The vorticity at which a superconducting ring nucleates in a uniform field

The linearized Ginzburg–Landau operator H = (−i∇ − A)² acts on the continuum ring 1/2 < r < 1, with ψ = 0 at r = 1/2 and ∂ψ/∂r = 0 at r = 1. The field is B = 6, in the hole too, so A_φ = 3r. Which angular factor e^(imφ) has the lowest level E, and what is E?

Bounds are rounded outwards (lower ones down, upper ones up). Gaps come from the printed numbers.

The enclosed flux is Φ = 3r² quanta, and sector m has the potential (m − Φ)²/r². Since 0.75 ≤ Φ ≤ 3, any m < 0 or m > 3 has a higher potential everywhere than the nearer of those two, and can't be lowest. Put r = 1/2 + ½x and call the radial function f(x). For f > 0 obeying the boundary conditions, a sector's lowest level lies within the range of Hf/f (Barta). When its numerator and denominator are expanded in x^j(1 − x)^(n − j), with n the larger degree, Hf/f is a weighted mean of the ratios of their coefficients. Numerical solutions suggest separating the sectors at 8.5.

m = 2: Hf = [−(16 + 32x + 16x²)f″ − (16 + 16x)f′ + (25 − 60x + 6x² + 36x³ + 9x⁴)f]/(4 + 8x + 4x²), with f′(1) = 0.
  f = x(12 − 6x + 3x² − 8x³ + 7x⁴ − 2x⁵), f′ = 12 − 12x + 9x² − 32x³ + 35x⁴ − 12x⁵,
  Hf/f = (396 + 330x + 1419x² − 2016x³ − 123x⁴ + 688x⁵ − 99x⁶ + 168x⁷ − 9x⁸ − 18x⁹)/(48 + 72x + 12x² − 32x³ − 24x⁴ + 16x⁵ + 12x⁶ − 8x⁷).
The ratios are 396/48 ≈ 8.250, 3894/504 ≈ 7.726, 18315/2316 ≈ 7.908, 50421/6100 ≈ 8.266, 85956/10116 ≈ 8.497, 92494/10924 ≈ 8.467, 62512/7680 ≈ 8.140, 25824/3400 ≈ 7.595, 6208/864 ≈ 7.185, 736/96 ≈ 7.667, all below 8.5.

m = 0: Hf = [−(16 + 16x)f″ − 16f′ + (9 + 27x + 27x² + 9x³)f]/(4 + 4x).
  f = x(2 − x), f′ = 2 − 2x,
  Hf/f = (82 + 45x + 27x² − 9x³ − 9x⁴)/(8 + 4x − 4x²).
The ratios are 82/8 ≈ 10.25, 373/36 ≈ 10.36, 654/56 ≈ 11.68, 508/36 ≈ 14.11, 136/8 ≈ 17.00, all above 8.5.

m = 1: Hf = [−(16 + 32x + 16x²)f″ − (16 + 16x)f′ + (1 − 12x + 30x² + 36x³ + 9x⁴)f]/(4 + 8x + 4x²).
  f = x(26 − 13x − 4x² + 3x³), f′ = 26 − 26x − 12x² + 12x³,
  Hf/f = (1242 + 891x + 164x² − 171x³ − 390x⁴ − 171x⁵ + 72x⁶ + 27x⁷)/(104 + 156x − 16x² − 72x³ + 8x⁴ + 12x⁵).
The ratios are 1242/104 ≈ 11.94, 9585/884 ≈ 10.84, 31592/3104 ≈ 10.18, 57484/5828 ≈ 9.86, 61856/6320 ≈ 9.79, 38720/3968 ≈ 9.76, 12736/1344 ≈ 9.48, 1664/192 ≈ 8.67, all above 8.5.

m = 3: Hf = [−(16 + 32x + 16x²)f″ − (16 + 16x)f′ + (81 − 108x − 18x² + 36x³ + 9x⁴)f]/(4 + 8x + 4x²).
  f = x(16 − 8x + 12x² − 25x³ + 22x⁴ − 10x⁵ + 2x⁶), f′ = 16 − 16x + 36x² − 100x³ + 110x⁴ − 60x⁵ + 14x⁶,
  Hf/f = (656 + 56x + 3980x² − 7241x³ + 4538x⁴ + 472x⁵ − 1514x⁶ + 531x⁷ − 198x⁸ − 18x⁹ + 18x¹⁰)/(64 + 96x + 48x² − 36x³ − 64x⁴ + 36x⁵ + 16x⁶ − 24x⁷ + 8x⁸).
The ratios are 656/64 ≈ 10.25, 6616/736 ≈ 8.99, 34004/3792 ≈ 8.97, 105335/11484 ≈ 9.17, 207755/22532 ≈ 9.22, 270887/29808 ≈ 9.09, 238897/26872 ≈ 8.89, 142824/16292 ≈ 8.77, 56016/6356 ≈ 8.81, 12928/1440 ≈ 8.98, 1280/144 ≈ 8.89, all above 8.5.

So the ground state has m = 2. Polynomials fitted to flatten Hf/f about the numerical energies, checked exactly, for it and for m = 3, which lies about 1.10 higher:
degree | E ≥ | E ≤ | m = 3 level ≥ | ≤ | E's gap/splitting | seconds
3 | 7.1 | 14.3 | 7 | 29 | 6.5 | 0.009
4 | 5.9 | 11.7 | 4 | 17 | 5.3 | 0.01
6 | 7.64 | 8.04 | 8.51 | 9.40 | 0.36 | 0.02
8 | 7.817 | 7.842 | 8.897 | 8.964 | 0.023 | 0.03
11 | 7.82928 | 7.82956 | 8.92938 | 8.93031 | 2.5e-4 | 0.04
15 | 7.82941466 | 7.82941521 | 8.9298365 | 8.9298389 | 5.0e-7 | 0.06

The candidate sectors' lowest levels are about 14.077 (m = 0), 9.521 (m = 1), 7.829 (m = 2) and 8.930 (m = 3).

The lowest sector as B is scaled:
factor | m | lower | upper
0.3 | 1 | 7.6401 | 7.6402
0.55 | 1 | 7.5643 | 7.5644
0.85 | 2 | 7.7674 | 7.7675
1 | 2 | 7.8294 | 7.8295
1.1 | 2 | 8.0356 | 8.0357
So E is lower at factor 0.55 than at 0.3, although the field is stronger.